A moment hierarchy for V₁₅ as a triangle between two hexagons

All 15 sites are V⁴⁺ (s = 1/2). H = Σ J Sᵢ·Sⱼ over 24 bonds (model values, cm⁻¹):
J = 400 on 1–2, 3–4, 5–6, 7–8, 9–10, 11–12
J = 100 on 1–3, 1–5, 1–6, 2–3, 3–5, 4–5, 7–9, 7–11, 7–12, 8–9, 9–11, 10–11
J = 50 on 2–13, 4–14, 6–15, 8–13, 10–14, 12–15
It has 32,768 states and 6 site symmetries. Enclose its ground-state energy E₀.

Bounds are rounded outwards (lower ones down, upper ones up). Gaps and percentages come from the printed bounds.

Luttinger–Tisza. As a matrix, J + diag(μ) ⪰ 0 for μ = 425 on {1,3,5,7,9,11}, 450 on {2,4,6,8,10,12} and 100 on {13,14,15}. Then H + ½Σ μSᵢ² is a sum of squares, and E₀ ≥ −½Σ μ s(s+1) = −½(6×425×0.75 + 6×450×0.75 + 3×100×0.75) ≥ −2081.3. With s² instead, unentangled states have ⟨H⟩ ≥ −693.8.

Or split H into solvable pieces and their symmetry images, and add up the minima. S(A) sums the spins on the sites A:
  50 S(1,2,3)² ≥ 50×(1/2)×(3/2) = 37.5; likewise S(1,5,6)², S(3,4,5)², S(7,8,9)², S(7,11,12)² and S(9,10,11)²
  50 S₂·S(1,13) ≥ −50×(1/2)×(1 + 1) = −50; likewise S₄·S(3,14), S₆·S(5,15), S₈·S(7,13), S₁₀·S(9,14) and S₁₂·S(11,15)
  250 S₁·S₂ ≥ −250×(1/2)×(1/2 + 1) = −187.5; likewise S₃·S₄, S₅·S₆, S₇·S₈, S₉·S₁₀ and S₁₁·S₁₂
Pairs in several pieces get their full J: 250 + 100 + 50 = 400 on 1–2 (and pairs equivalent by symmetry). Subtract the squares' s(s+1) terms, 900×0.75 = 675. So E₀ ≥ 6×37.5 − 6×50 − 6×187.5 − 675 = −1875. Luttinger–Tisza's optimum would make 50 S₂·S(1,13) ≈ −74, below its minimum.

From above, couple spins of sizes a and b to c (a ⊗ b → c), step by step. In a coupled state Sᵢ acts as gᵢS(A) (projection theorem), with g = 1 at first. Joining A to B adds the energy K times the product S(A)·S(B), where K = Σ J gᵢgⱼ over the bonds between them:
  S₉ with S₁₀, 1/2 ⊗ 1/2 → 0: product (0 − 0.75 − 0.75)/2 = −0.75, K = 400, energy −300.
  S₇ with S₈, 1/2 ⊗ 1/2 → 0: product (0 − 0.75 − 0.75)/2 = −0.75, K = 400, energy −300.
  S₃ with S₄, 1/2 ⊗ 1/2 → 0: product (0 − 0.75 − 0.75)/2 = −0.75, K = 400, energy −300.
  S₁₃ with S₁₅, 1/2 ⊗ 1/2 → 0: product (0 − 0.75 − 0.75)/2 = −0.75, K = 0, energy 0.
  S₁ with S₂, 1/2 ⊗ 1/2 → 0: product (0 − 0.75 − 0.75)/2 = −0.75, K = 400, energy −300.
  S₁₁ with S₁₂, 1/2 ⊗ 1/2 → 0: product (0 − 0.75 − 0.75)/2 = −0.75, K = 400, energy −300.
  S₅ with S₆, 1/2 ⊗ 1/2 → 0: product (0 − 0.75 − 0.75)/2 = −0.75, K = 400, energy −300.
So E₀ ≤ −6×300 = −1800, with S = 1/2 carried by S₁₄.

Matrix-product states of spin 1/2 keeping 10 and 30 multiplets (0.8 s) certify E₀ ≤ −1807.646 and −1807.647. From below, minimize ⟨H⟩ over moments that obey ⟨O†O⟩ ≥ 0 for O in a growing span of operators, and two commutator conditions that any ground state meets. Quadratics are Sᵢ·Sⱼ, Sᵢ×Sⱼ and the symmetric traceless tensors SᵢᵃSⱼᵇ. Gaps are relative to the best trial energy, −1807.647:
  the identity and the 15 spins, which is Luttinger–Tisza with the best μ (19 moments, <0.1 s): E₀ ≥ −2081.3, gap 15%
  + quadratics on the 24 bonds (130 moments, 0.2 s): E₀ ≥ −1808.9, gap 0.069%
  + quadratics on 51 pairs within distance 2 (444 moments, 1 s): E₀ ≥ −1807.82, gap 0.0096%
  + quadratics on all 105 pairs (712 moments, 8 s): E₀ ≥ −1807.662, gap <0.001%
  + ⟨[H, Sᵢ·Sⱼ×Sₖ]⟩ = 0 (712 moments, 7 s): E₀ ≥ −1807.659, gap <0.001%
  + ⟨[O†, [H, O]]⟩ ≥ 0 (712 moments, 35 s): no gain at this precision
  + Sᵢ(Sⱼ·Sₖ) and Sᵢ·Sⱼ×Sₖ on connected sites (1902 moments, 46 s): E₀ ≥ −1807.649, gap <0.001%
So −120.5100 ≤ E₀/15 ≤ −120.5098. Entanglement gains at least −693.8 + 1807.647 = 1113.847 cm⁻¹, and the enclosure's width, 0.002, is <0.001% of that.

The quadratics gain 273.638 in reaching −1807.662. That bound barely changes without Sᵢ·Sⱼ, barely changes without Sᵢ×Sⱼ and barely changes without the tensors.

Uncertified mean ⟨Sᵢ·Sⱼ⟩ in the last relaxation (trial state in brackets), for 51 of the 105 pairs:
  distance 1: −0.747 (−0.747) on 6 pairs like 1–2, −0.002 (−0.002) on 6 pairs like 1–3, 0.001 (0.001) on 6 pairs like 1–6, −0.053 (−0.053) on 6 pairs like 2–13
  distance 2: 0.002 (0.002) on 6 pairs like 1–4, 0.049 (0.049) on 6 pairs like 1–13, −0.017 (−0.017) on 6 pairs like 1–15
  distance 3: −0.003 (−0.003) on 6 pairs like 1–8
  distance 4: 0.003 (0.003) on 3 pairs like 1–7
The pieces' gap of 3.7% arises as the trial state's unrounded correlations give 50 S(1,2,3)² ≈ 37.79 against 37.5, 50 S₂·S(1,13) ≈ −40 against −50 and 250 S₁·S₂ ≈ −186.62 against −187.5.

With ⟨H⟩ at most the trial energy, quadratics and commutators certify that in any ground state ⟨Sᵢ·Sⱼ⟩, averaged over the 6 pairs like 1–6, is in [0, 0.002], out of [−0.75, 0.25]. Likewise S(S+1) ≤ 1.1, so the total spin is 1/2.